⁶¹Zn in the f7/2–p3/2 shell model with pairing and quadrupole forces, spin 5/2

⁶¹Zn is modelled as ten protons and eleven neutrons outside an inert ⁴⁰Ca core, in the finite basis of the orbits 0f7/2 and 1p3/2 at ε = 0 and 2.1 MeV. They interact only through isovector pairing of time-reversed states, with G = 0.4 MeV (so that a J = 0 pair in one orbit gains (j + ½)G), and the force −0.12 MeV·(r₁r₂/b²)² P₂(cos θ₁₂) between distinct nucleons, for oscillator orbitals of length b. Bound E, the lowest of the 14 levels with spin I = 5/2.

After allowing for any numerical error, bounds are rounded outwards (lower ones down, upper ones up). Gaps come from the printed numbers.

Diagonal elements of the interaction V, in MeV:
f7/2–f7/2, J = 0…7: −2.18, −0.47, −0.27, −0.03, 0.19, 0.30, 0.19, −0.27
f7/2–p3/2, J = 2…5: −0.33, 0.05, 0.49, −0.59 (T = 0) and −0.36, 0.18, 0.12, 0.27 (T = 1)
p3/2–p3/2, J = 0…3: −1.29, −0.10, 0.29, −0.10
Between J = 0 pairs in f7/2, p3/2, V ≈ [−2.18, −1.74; −1.74, −1.29].

Average over all determinants of protons (f7/2)⁸ (p3/2)², neutrons (f7/2)⁸ (p3/2)³. Pair counts times means of the unrounded V, isospin 0 then 1, are 36·(−0.0643) + 84·0.0255 for f7/2–f7/2, 20·(−0.1080) + 60·0.1080 for f7/2–p3/2 and 3.75·(−0.0972) + 6.25·0.0287 for p3/2–p3/2. With Σε = 10.5, this centroid, taken without regard to spin, is 14.46.

H is the sum over 210 pairs of V + (ε₁ + ε₂)/20, whose lowest eigenvalues, with their (J, T), are at least −3.455 (0, 1), −0.789 (1, 0), −0.729 (5, 0) and −0.708 (2, 1). So E ≥ 210·(−3.455) ≥ −725.55. By Sasaki's bound one pair state holds at most (21 − 1)/2 = 10 pairs, so filling the multiplets gives E ≥ 30·(−3.455) + 30·(−0.789) + 110·(−0.729) + 40·(−0.708) ≥ −235.83.

Minimizing ⟨H⟩ over two-body density matrices that obey necessary conditions gives a lower bound. Coupled to good angular momentum, the matrix has 30 entries, with ⟨I²⟩ = 35/4 (which fixes the spin only on average) and ⟨T²⟩ ≥ 3/4. D, Q and G require ⟨O†O⟩ ≥ 0 for O = aa, a†a† and a†a, and T1 and T2 require ⟨O†O + OO†⟩ ≥ 0 for a†a†a† and a†a†a, in blocks labelled by the rank and isospin of O. Where a row's optimum clearly violates a block not yet imposed, one is named.
conditions | blocks, largest size | E ≥ | gap | violated eigenvalue | time
D | 12, 3 | −400.80 | 11768% | G(1, 0): −22 | 10 ms
DQ | 24, 3 | 10.08 | 128% | G(1, 0): −0.24 | 20 ms
DG | 28, 4 | 6.28 | 236% | Q(4, 0): −0.11 | 30 ms
DQG | 40, 4 | 11.00 | 102% | T2(3/2, 1/2): −0.080 | 40 ms
+T1 | 58, 12 | 11.00 | 102% | T2(3/2, 1/2): −0.080 | 70 ms
+T2 | 79, 34 | 11.44 | 90% | – | 0.2 s
From above, diagonalization (71 states, 60 ms) gives 14.61. So 11.44 ≤ E ≤ 14.61 MeV, with the lower bound from the +T2 row, whose own certificate isn't printed. Gaps to that upper bound are shares of 3.53 MeV, the depth of V's lowest eigenvalue.

In the trial state, the DQG certificate's squares make up its gap of 3.61 MeV (G 65%, Q 35%). Of its 16 G blocks, this matters most. Listed, from unrounded values, are the lowest eigenvalue at the DQ optimum, the MeV lost if the block is dropped, its squares' value in the trial state, and the main transitions in its leading square.
block | eigenvalue | loss | value | transitions
(3, 0) | −0.24 | 0.27 | 1.92 | 56% p3/2→p3/2, 36% p3/2→f7/2, 5% f7/2→p3/2

The orbits' occupations (uncertified), and the number of pairs in the fullest J = 0 isotriplet:
optimum | f7/2 | p3/2 | pairs
DQ | 14.95 | 6.05 | 4.26
DQG | 15.37 | 5.63 | 3.44
+T1 | 15.37 | 5.63 | 3.44
+T2 | 15.39 | 5.61 | 3.33
diagonalization | 15.89 | 5.11 | 2.96

The lowest level of each of these spins, with the same H, has these two lower bounds and upper bound:
I | DQG | +T2 | E ≤
1/2 | 10.71 | 10.89 | 14.41
3/2 | 10.79 | 11.08 | 11.88
5/2 | 11.00 | 11.44 | 14.61
7/2 | 11.62 | 12.05 | 13.97
9/2 | 12.54 | 12.92 | 16.53
11/2 | 13.67 | 14.04 | 16.21
13/2 | 15.01 | 15.38 | 16.85
These figures can't order I = 1/2 or 5/2 against I = 3/2. Above the I = 3/2 level, I = 7/2 lies at 0.17 to 2.89, I = 11/2 lies at 2.16 to 5.13 and I = 9/2 lies at 1.04 to 5.45 MeV, and I = 13/2 lies above it too. A mixture of the I = 3/2 and 13/2 trial states has the same ⟨I²⟩ as I = 5/2 and an energy of at most 12.44, so no further positivity condition could lift that spin's bound above that energy.